Energy bounds for the spin-1 Heisenberg chain with bonds from the substitution A → ABB, B → AA

An infinite chain has spins Sₙ of length 1 (ħ = 1). A bond of type A adds Sₙ·Sₙ₊₁ to H, and one of type B adds −Sₙ·Sₙ₊₁. The letters are those of the infinite word that A → ABB, B → AA generates. Bound the ground-state energy per site, e.

Bounds are rounded outwards (lower ones down, upper ones up). Gaps come from the printed bounds.

The word begins ABBAAAAABBABBABBABBABBAA. The letter counts transform by [[1, 2], [2, 0]], with leading eigenvalue (1 + √17)/2, so A and B have frequencies (−3 + √17)/2 and (5 − √17)/2. Counting longer words in the substituted ones gives theirs likewise. Share each term equally among the windows of three spins that hold it. H is the sum of the windows' operators, so e is at least the mean of their lowest levels.

bonds | frequency | operator | lowest level
AA | (−11 + 3√17)/4 | 0.5 S₁·S₂ + 0.5 S₂·S₃ | −1.5
AB | (5 − √17)/4 | 0.5 S₁·S₂ − 0.5 S₂·S₃ | −√7/2 ≈ −1.3229
BA | (5 − √17)/4 | −0.5 S₁·S₂ + 0.5 S₂·S₃ | −√7/2 ≈ −1.3229
BB | (5 − √17)/4 | −0.5 S₁·S₂ − 0.5 S₂·S₃ | −1

So e ≥ −1.3128.

On four spins equal shares give −1.3046. Shares may depend on the word, if they still add up along the chain. These optimized and rounded ones do better:

bonds | frequency | operator | lowest level
AAA | (−33 + 9√17)/16 | 0.25 S₁·S₂ + 0.5 S₂·S₃ + 0.25 S₃·S₄ | −1.5
AAB | (−11 + 3√17)/16 | 0.25 S₁·S₂ + 0.75 S₂·S₃ − S₃·S₄ | −2.4285
ABB | (5 − √17)/4 | 0 | 0
BAA | (−11 + 3√17)/16 | −S₁·S₂ + 0.75 S₂·S₃ + 0.25 S₃·S₄ | −2.4285
BAB | (31 − 7√17)/16 | −S₁·S₂ + S₂·S₃ − S₃·S₄ | −3.5849
BBA | (5 − √17)/4 | 0 | 0

So e ≥ −1.2799.

On five spins equal shares give −1.2761. These optimized and rounded ones do better:

bonds | frequency | operator | lowest level
AAAA | (−11 + 3√17)/8 | 0.15 S₁·S₂ + 0.35 S₂·S₃ + 0.35 S₃·S₄ + 0.15 S₄·S₅ | −1.4373
AAAB | (−11 + 3√17)/16 | 0.15 S₁·S₂ + 0.5 S₂·S₃ + 0.8 S₃·S₄ − 0.85 S₄·S₅ | −2.9033
AABB | (−11 + 3√17)/16 | 0.05 S₂·S₃ − 0.05 S₃·S₄ − 0.1 S₄·S₅ | −0.2296
ABBA | (5 − √17)/4 | 0 | 0
BAAA | (−11 + 3√17)/16 | −0.85 S₁·S₂ + 0.8 S₂·S₃ + 0.5 S₃·S₄ + 0.15 S₄·S₅ | −2.9033
BABB | (31 − 7√17)/16 | −0.4 S₁·S₂ + 0.5 S₂·S₃ − 0.5 S₃·S₄ − 0.1 S₄·S₅ | −1.7670
BBAA | (−11 + 3√17)/16 | −0.1 S₁·S₂ − 0.05 S₂·S₃ + 0.05 S₃·S₄ | −0.2296
BBAB | (31 − 7√17)/16 | −0.1 S₁·S₂ − 0.5 S₂·S₃ + 0.5 S₃·S₄ − 0.4 S₄·S₅ | −1.7670

So e ≥ −1.2546.

From above, cut the chain into blocks in symmetrized ground states, so that cut bonds average to zero. For example, open blocks have ground energies −2.000 for A, −1.000 for B, −4.646 for AAA, −3.871 for AAB, −3.602 for ABB and −3.585 for BAB. Optimized cuts give e ≤ −0.780 for blocks of up to 2 spins, −0.997 for 4, −1.078 for 6, −1.117 for 8 and −1.139 for 10. With up to six, the main blocks are ABBAB (26% of the spins), AAAAA (17%) and BAAA (14%). After 7 substitutions A and B become blocks of 803 and 622 spins that tile the chain with the frequencies of A and B. On them, matrix-product states of bond dimension 16 have energies of at most −977.70 and −763.55, so the mean energy over the mean length gives e ≤ −1.221.

In the optimized lower bounds below, each window may pass to the next any operator on their common spins, which can beat the shares printed above. A gap is the distance to −1.221, as a fraction of |e| ≈ 1.221.

spins | words | equal shares | gap | optimized | gap | time
3 | 4 | −1.3128 | 7.5% | −1.3128 | 7.5% | 0.2 s
4 | 6 | −1.3046 | 6.8% | −1.279 | 4.8% | 0.6 s
5 | 8 | −1.2761 | 4.5% | −1.252 | 2.5% | 1 s
6 | 10 | −1.270 | 4.0% | −1.242 | 1.7% | 8 s

Hence −1.242 ≤ e ≤ −1.221. The lower bound comes from the optimized windows of six spins in this table, by a separate certificate that is not printed.